A ground-state bootstrap for a spin-½ chain with YXY, X and Z terms

Each site n ∈ ℤ has a spin ½, with Pauli matrices Xₙ, Yₙ, Zₙ, and

H = Σₙ [YₙXₙ₊₁Yₙ₊₂ − 1.5 Xₙ − 0.25 Zₙ].

Without a trial state, bound ⟨YₙXₙ₊₁Yₙ₊₂⟩ and the energy per site, e, in every translation-invariant ground state.

Bounds are rounded outwards (lower ones down, upper ones up). Widths and percentages come from the printed bounds.

A ground state is stationary and no local operator A can lower its energy, so ⟨[H, A]⟩ = 0 and ⟨A†[H, A]⟩ ≥ 0. Here

[H, Xₙ] = 2i(−0.25Yₙ − Yₙ₋₂Xₙ₋₁Zₙ − ZₙXₙ₊₁Yₙ₊₂),
[H, Yₙ] = 2i(0.25Xₙ − 1.5Zₙ + Yₙ₋₁ZₙYₙ₊₁),
[H, Zₙ] = 2i(1.5Yₙ + Yₙ₋₂Xₙ₋₁Xₙ − Yₙ₋₁YₙYₙ₊₁ + XₙXₙ₊₁Yₙ₊₂).

A semidefinite program over locally translation-invariant density matrices on four spins gives only ⟨YₙXₙ₊₁Yₙ₊₂⟩ ≥ −1. Each line adds one equation, or the real part of one inequality, rescaled and with its strings translated to the origin. It was picked for its gain and brevity, from up to 12 violated ones tried at that step. Its value at the previous optimum and the program's new bound follow. Any last steps that gained almost nothing are left out.
- A = Y₁Y₂Y₃: ⟨4Z₁ + X₁Y₂Y₃ + Y₁X₂Y₃ + Y₁Y₂X₃ − 6Y₁Y₂Z₃ − 6Y₁Z₂Y₃ − 6Z₁Y₂Y₃ + 4Y₁Z₂Y₄ + 4Y₁Z₃Y₄⟩ = 0 (was −1.00), and now ⟨YₙXₙ₊₁Yₙ₊₂⟩ ≥ −0.997.
- A = Y₁: ⟨X₁ − 6Z₁ + 4Y₁Z₂Y₃⟩ = 0 (was −0.37), and now ⟨YₙXₙ₊₁Yₙ₊₂⟩ ≥ −0.993.
- A = Y₁X₂: ⟨X₁X₂ − Y₁Y₂ − 6Z₁X₂ − 4Y₁Z₂X₃Y₄⟩ = 0 (was 0.40), and now ⟨YₙXₙ₊₁Yₙ₊₂⟩ ≥ −0.989.

Starting afresh from ⟨YₙXₙ₊₁Yₙ₊₂⟩ ≤ 1:
- A = Y₁ + iZ₁: ⟨12X₁ + Z₁ + 8Y₁Y₃ − 16Y₁X₂Y₃⟩ ≥ 12 (was −16.00), and now ⟨YₙXₙ₊₁Yₙ₊₂⟩ ≤ 0.008.
- A = Y₁: ⟨X₁ − 6Z₁ + 4Y₁Z₂Y₃⟩ = 0 (was 0.50), and now ⟨YₙXₙ₊₁Yₙ₊₂⟩ ≤ 0.003.

Starting afresh from e ≤ 1.818:
- A = Y₁Z₂ + Z₁Y₂ + 2iZ₁Z₂: ⟨48X₁ + Z₁ − 24X₁X₂ − 24Y₁X₂Y₃ + 8X₁Y₂X₃Y₄ + 8Y₁X₂Y₃X₄⟩ ≥ 24 (was −76.61), and now e ≤ 0.198.
- A = Y₁ + iZ₁ + iZ₁X₂: ⟨3X₁ + Z₁ + 6X₁X₂ − 14Y₁X₂Y₃ − 4Y₁X₂Y₃X₄⟩ ≥ 6 (was −10.65), and now e ≤ −0.403.
- A = 2Y₁ + iZ₁ + Y₁X₂: ⟨12X₁ + 3Z₁ + 12X₁X₂ + 2Z₁X₂ + 8Y₁Y₃ − 16Y₁X₂Y₃⟩ ≥ 12 (was 7.85), and now e ≤ −0.658.

The state may be averaged over complex conjugation and over the Pauli strings that commute with H, which settles many equations. With the remaining ones that fit the window (for single strings A within it), and the inequalities of all A on k adjacent spins, the bounds are as follows. Widths are those of e, relative to the estimate |e| ≈ 1.68869 from the trial state below.

spins | k | equations | ⟨YₙXₙ₊₁Yₙ₊₂⟩ | e | width / |e| | time
3 | 1 | 1 | −1 to 0.004 | −1.818 to −0.654 | 69% | 0.06 s
4 | 2 | 6 | −0.935 to −0.003 | −1.818 to −1.334 | 29% | 0.2 s
5 | 3 | 32 | −0.653 to −0.185 | −1.7299 to −1.521 | 12% | 1 s
6 | 3 | 144 | −0.634 to −0.188 | −1.726 to −1.535 | 11% | 34 s

A matrix-product state of bond dimension 32 has ⟨YₙXₙ₊₁Yₙ₊₂⟩ = −0.3477 and proves e ≤ −1.68869. On five spins:

conditions | ⟨YₙXₙ₊₁Yₙ₊₂⟩
equations only | −0.863 to 0.863
equations, k = 1 | −0.863 to −0.121
equations, k = 2 | −0.754 to −0.133
equations, k = 3 | −0.653 to −0.185
e ≤ −1.68869 only | −0.644 to −0.245
equations, k = 3, e ≤ −1.68869 | −0.497 to −0.322

On five spins positivity alone gives e ≥ −1.7305, and commutators raise that to −1.7299, closing about 1% of its gap to −1.68869. Without a trial state, the best bounds are −0.634 ≤ ⟨YₙXₙ₊₁Yₙ₊₂⟩ ≤ −0.188 and −1.726 ≤ e ≤ −1.535. They come from the first table's row for six spins. The programs' certificates are not printed.